Zero-point isotope shift between ⁶Li⁷⁴Ge and ⁷Li⁷⁴Ge

The ⁴Σ⁻ state of ⁶Li⁷⁴Ge, not rotating and with electron spin ignored, is modelled in cm⁻¹ on the whole line by

H = −3.0306 d²/dx² + V, V = 16550y² − 1100y³ + 1100y⁴ − 300y⁵, y = 1 − e⁻ˣ < 1.

Here x = 1(r − 2.404) for a bond length r in Å, and the reduced mass 5.5625 u gives the kinetic coefficient K = 3.0306. V was fitted to CCSD(T)/def2-TZVPP energies from 2.02 to 3.10 Å (rms error 3 cm⁻¹ about its unrounded minimum) and made to keep a single well outside that range; the rounded numbers define H.

For ⁷Li⁷⁴Ge (reduced mass 6.4078 u) V is the same and K = 2.6308. With E(K) the lowest eigenvalue, bound Δ = E(3.0306) − E(2.6308), and the rms spread of r in ⁶Li⁷⁴Ge. All claims are about this model, not about experiment.

Bounds, including derived ones and any figure marked "at least", are rounded outwards (lower ones down, upper ones up). Percentages of Δ come from the printed bounds, and ⟨V⟩ is the printed upper bound less the kinetic energy.

Sturm's theorem gives V ≥ 16216y², a Morse curve, so at each K used below

E(K) ≥ √(16216K) − K/4.

This is 220.92 for ⁶Li⁷⁴Ge and 205.88 for ⁷Li⁷⁴Ge. The state exp(−px − be⁻ˣ) has kinetic energy Kp/2. For ⁶Li⁷⁴Ge, p = 73.45 and b = 74 give 111.29879 and ⟨V⟩ ≈ 111.99244, so E ≤ 223.29123, with energy variance 2.664. For ⁷Li⁷⁴Ge, p = 78.85 and b = 79.4 give 103.71929 and ⟨V⟩ ≈ 104.36519, so E ≤ 208.08448, with energy variance 2.157. From V ≥ 16200y², the next levels are at least 657.9 and 613.4. Temple's inequality subtracts 2.664/434.61 and 2.157/405.32, leaving the lower bounds 223.28509 and 208.07915.

Subtracting gives 12.8 ≤ Δ ≤ 17.5 with the Morse bound. But H is linear in K, so E(K) is concave, and the slope Δ/0.3998 lies between those of chords reaching a distance h further out on either side, to fictitious masses. Errors in E are then multiplied by 0.3998/h, while curvature costs more as h grows. With h = 1, the Morse formula gives E(4.0306) ≥ 254.64 and E(1.6308) ≥ 162.21, so

(254.64 − 223.29123)/1 ≤ Δ/0.3998 ≤ (208.08448 − 162.21)/1, or 12.5 ≤ Δ ≤ 18.4.

The table repeats this with three grades of bound on E, each also calculated at the fictitious masses. The last multiplies the trial state by a sextic in y (5 ms per mass), which gives [223.2893731, 223.2893732] and [208.0828754, 208.0828755] for the two real ones.

Δ from | Morse | Temple | Temple, 7 functions
subtraction | [12.8, 17.5] | [15.200, 15.213] | [15.2064976, 15.2064978]
h = 1 | [12.5, 18.4] | [13.6, 17.7] | [13.6, 17.7]
h = 0.4 | [11.7, 18.5] | [14.2, 16.5] | [14.2, 16.5]
h = 0.1 | [4, 25] | [14.5, 16.0] | [14.5, 16.0]
h = 0.03 | [−18, 45] | [14.5, 15.9] | [14.6, 15.9]
h = 0.005 | [−176, 192] | [14.1, 16.2] | [14.6, 15.8]

With the Morse bound, subtraction (31% of Δ) beats the best chords (39%, at h = 1). With Temple's, subtraction (0.085% of Δ) beats the best chords (9.2%, at h = 0.03). With 7 functions, subtraction (1.3×10⁻⁶% of Δ) beats the best chords (7.9%, at h = 0.005). The table's best ends give 15.2064976 ≤ Δ ≤ 15.2064978 cm⁻¹. The harmonic rule √16550·(√3.0306 − √2.6308) = 15.2945 is too high by at least 0.088; less the Morse term 0.3998/4 it is 15.1946, too low by at least 0.011.

The slope dE/dK is ⟨−d²/dx²⟩. Chords to K = 3.0306 ± 0.003, with 11 functions, put it between 36.7198 and 36.7382, so Heisenberg's inequality gives Var x ≥ 1/(4·36.7382). In the other direction, the sum rule Σₙ(Eₙ − E₀)|x₀ₙ|² = 3.0306 gives Var x ≤ 3.0306/(E₁ − E₀). From V ≥ 16200y², E₂ ≥ 1088, and Lehmann's method with 10 functions proves E₁ − E₀ ≥ 441.795. Dividing by the scale 1 Å⁻¹, the rms spread of r in ⁶Li⁷⁴Ge lies in [8.249, 8.283] pm. A grid solution has 8.266 pm, with 0.78% of the sum rule beyond n = 1 (both uncertified). The harmonic value 8.2256 pm is too low by at least 0.023 pm.

Gaps and ratios use the printed bounds unless stated. Intermediate decimals and uncertified values are each rounded from full precision.